Charge transfer with four strictly correlated electrons on 8 sites of a square lattice

A finite lattice model has four electrons, at most one per site. The sites are A (0,0), B (0,1), C (0,2), D (3,0), E (4,0), F (3,1), G (4,1), H (5,2):

  A     D E
  B     F G
  C         H

The gate-screened pair energy 120(1/r − 1/√(r² + 4)) is rounded to w = 66, 36, 18, 14, 8, 7, 6, 4, 3, 3, 2, 2, 2, 1 at squared distances r² = 1, 2, 4, 5, 8, 9, 10, 13, 16, 17, 20, 25, 26, 29. For 0 ≤ x ≤ 0.8 the mean occupations are ρ = A 0.1 + x, B 0.3, C 0.1 + x, D 0.8 − x, E 0.6, F 1 − x, G 0.7, H 0.4. A plan is a mixture of configurations (lists of occupied sites) with these means, and V(x) is the least mean repulsion of any plan.

The pair energies are
   B  C D  E  F  G  H
A 66 18 7  3  6  3  1
B    66 6  3  7  3  2
C       4  2  6  3  2
D         66 66 36  8
E            36 66 14
F               66 14
G                  36

Lower bounds. For a potential u on the sites, let c be the least of repulsion minus summed u over the 70 configurations. Averaging over a plan gives V(x) ≥ c + Σ u_i ρ_i(x), a line of slope u_A + u_C − u_D − u_F. Each u below is optimal at the stated x, and a configuration that attains c is in brackets.
1. At x = 0, u = (2, 3, 0, 158, 155, 159, 177, 45) has c = 180 − 493 = −313 (AEFG) and Σuρ = 521.4 − 315x, so V ≥ 208.4 − 315x.
2. At x = 0.8, u = (48, 96, 48, 7, 32, 31, 55, 0) has c = 159 − 247 = −88 (ABCG) and Σuρ = 132.7 + 58x, so V ≥ 44.7 + 58x.
3. Lines 1 and 2 cross at x ≈ 0.44, where u = (0, 2, 0, 53, 77, 84, 123, 18) has c = 71 − 176 = −105 (ACDG) and Σuρ = 266.5 − 137x, so V ≥ 161.5 − 137x.
4. Lines 1 and 3 cross at x ≈ 0.26, where u = (2, 3, 0, 111, 108, 112, 125, 19) has c = 71 − 238 = −167 (ACDG) and Σuρ = 361.8 − 221x, so V ≥ 194.8 − 221x.
5. Lines 2 and 3 cross at x ≈ 0.60, where u = (0, 2, 0, 26, 50, 57, 96, 18) has c = 71 − 122 = −51 (ACDG) and Σuρ = 182.8 − 83x, so V ≥ 131.8 − 83x.
6. Lines 1 and 4 cross at x ≈ 0.14, where u = (2, 3, 0, 132, 129, 133, 146, 40) has c = 180 − 410 = −230 (AEFG) and Σuρ = 435.3 − 263x, so V ≥ 205.3 − 263x.
7. Lines 3 and 4 cross at x ≈ 0.40, where u = (0, 2, 0, 108, 106, 110, 123, 18) has c = 71 − 231 = −160 (ACDG) and Σuρ = 353.9 − 218x, so V ≥ 193.9 − 218x.
8. Lines 2 and 5 cross at x ≈ 0.62, where u = (43, 90, 42, 8, 32, 39, 63, 0) has c = 111 − 196 = −85 (ABGH) and Σuρ = 144.2 + 38x, so V ≥ 59.2 + 38x.
9. Lines 1 and 6 cross at x ≈ 0.06, where u = (2, 3, 0, 137, 134, 138, 156, 45) has c = 180 − 430 = −250 (AEFG) and Σuρ = 456.3 − 273x, so V ≥ 206.3 − 273x.
10. Lines 2 and 8 cross at x ≈ 0.73, where u = (43, 91, 43, 7, 32, 31, 55, 0) has c = 111 − 189 = −78 (ABGH) and Σuρ = 130.2 + 48x, so V ≥ 52.2 + 48x.

Upper bounds. At both ends, and wherever the highest line changes, a plan attains it:
x = 0: 0.3 DEFH + 0.2 BDFG + 0.1 AEFG + 0.1 BEFG + 0.1 CDFG + 0.1 DEFG + 0.1 DFGH costs 0.3·204 + 0.2·184 + 0.1·180 + 0.1·181 + 0.1·181 + 0.1·336 + 0.1·226 = 208.4.
Lines 1 and 9, x = 2.1/42 = 0.05: 0.3 DEFH + 0.15 AEFG + 0.15 BDFG + 0.15 CDFG + 0.1 BEFG + 0.1 DFGH + 0.05 BDEG costs 0.3·204 + 0.15·180 + 0.15·184 + 0.15·181 + 0.1·181 + 0.1·226 + 0.05·180 = 192.65.
Lines 9 and 6, x = 1/10 = 0.1: 0.3 DEFH + 0.2 AEFG + 0.2 CDFG + 0.1 BDFG + 0.1 BDGH + 0.1 BEFG costs 0.3·204 + 0.2·180 + 0.2·181 + 0.1·184 + 0.1·91 + 0.1·181 = 179.
Lines 6 and 4, x = 10.5/42 = 0.25: 0.3 AEFH + 0.3 CDFG + 0.1 BDEG + 0.1 BDGH + 0.1 BEFG + 0.05 AEFG + 0.05 CDEG costs 0.3·74 + 0.3·181 + 0.1·180 + 0.1·91 + 0.1·181 + 0.05·180 + 0.05·177 = 139.55.
Lines 4 and 7, x = 0.9/3 = 0.3: 0.3 AEFH + 0.2 BEFG + 0.2 CDFG + 0.1 ACDG + 0.1 BDGH + 0.1 CDEG costs 0.3·74 + 0.2·181 + 0.2·181 + 0.1·71 + 0.1·91 + 0.1·177 = 128.5.
Lines 7 and 3, x = 32.4/81 = 0.4: 0.3 ACDG + 0.2 AEFH + 0.2 CEFG + 0.1 BDGH + 0.1 BEFG + 0.1 BEFH costs 0.3·71 + 0.2·74 + 0.2·179 + 0.1·91 + 0.1·181 + 0.1·76 = 106.7.
Lines 3 and 5, x = 29.7/54 = 0.55: 0.3 ACEG + 0.25 BEFH + 0.15 ACDG + 0.15 ACFG + 0.05 AEFH + 0.05 BDGH + 0.05 CDGH costs 0.3·95 + 0.25·76 + 0.15·71 + 0.15·102 + 0.05·74 + 0.05·91 + 0.05·89 = 86.15.
Lines 5 and 8, x = 72.6/121 = 0.6: 0.3 ACEG + 0.3 BEFH + 0.2 ACDG + 0.1 ACFG + 0.1 ACGH costs 0.3·95 + 0.3·76 + 0.2·71 + 0.1·102 + 0.1·63 = 82.
Lines 8 and 10, x = 7/10 = 0.7: 0.3 ACEG + 0.2 ACEF + 0.2 ACGH + 0.1 ABGH + 0.1 BCDG + 0.1 BEFH costs 0.3·95 + 0.2·71 + 0.2·63 + 0.1·111 + 0.1·118 + 0.1·76 = 85.8.
Lines 10 and 2, x = 7.5/10 = 0.75: 0.25 ACEF + 0.2 ACEG + 0.2 ACGH + 0.15 ABGH + 0.1 BCEG + 0.05 ACEH + 0.05 BCDG costs 0.25·71 + 0.2·95 + 0.2·63 + 0.15·111 + 0.1·143 + 0.05·40 + 0.05·118 = 88.2.
x = 0.8: 0.2 ACEF + 0.2 ACEG + 0.2 ACGH + 0.1 ABCG + 0.1 ABGH + 0.1 ACEH + 0.1 BCEG costs 0.2·71 + 0.2·95 + 0.2·63 + 0.1·159 + 0.1·111 + 0.1·40 + 0.1·143 = 91.1.
Mixing neighbouring plans attains it in between, so V is exact throughout. Its greatest sag below its end-to-end chord is 43.05, and relative to that the largest gap was 73% with 2 lines, 26% with 3, 10% with 4 or 5, 5.0% with 6 or 7, 0.94% with 8 and 0.58% with 9.

At a kink two potentials are optimal, so their difference stops a combination of counts n from fluctuating:
x | slope | in every optimal plan
0.05 | −315 → −273 | n(ABCH) = 1
0.1 | −273 → −263 | n(ABC) − n(G) = 0
0.25 | −263 → −221 | n(ABC) = 1
0.3 | −221 → −218 | 2n(C) + n(BH) − n(D) = 1
0.4 | −218 → −137 | 55n(D) + 29n(E) + 26n(F) = 55, and also n(DE) = 1
0.55 | −137 → −83 | n(ABCH) = 2
0.6 | −83 → 38 | 106n(B) + 61n(A) + 60n(C) − 15n(G) = 106, and also n(AB) = 1
0.7 | 38 → 48 | n(BC) − n(D) − 8n(FG) = −7, and also n(FG) = 1
0.75 | 48 → 58 | n(ABC) = 2
For any bias b between −83 and 38, V(x) − bx is least at x = 0.6.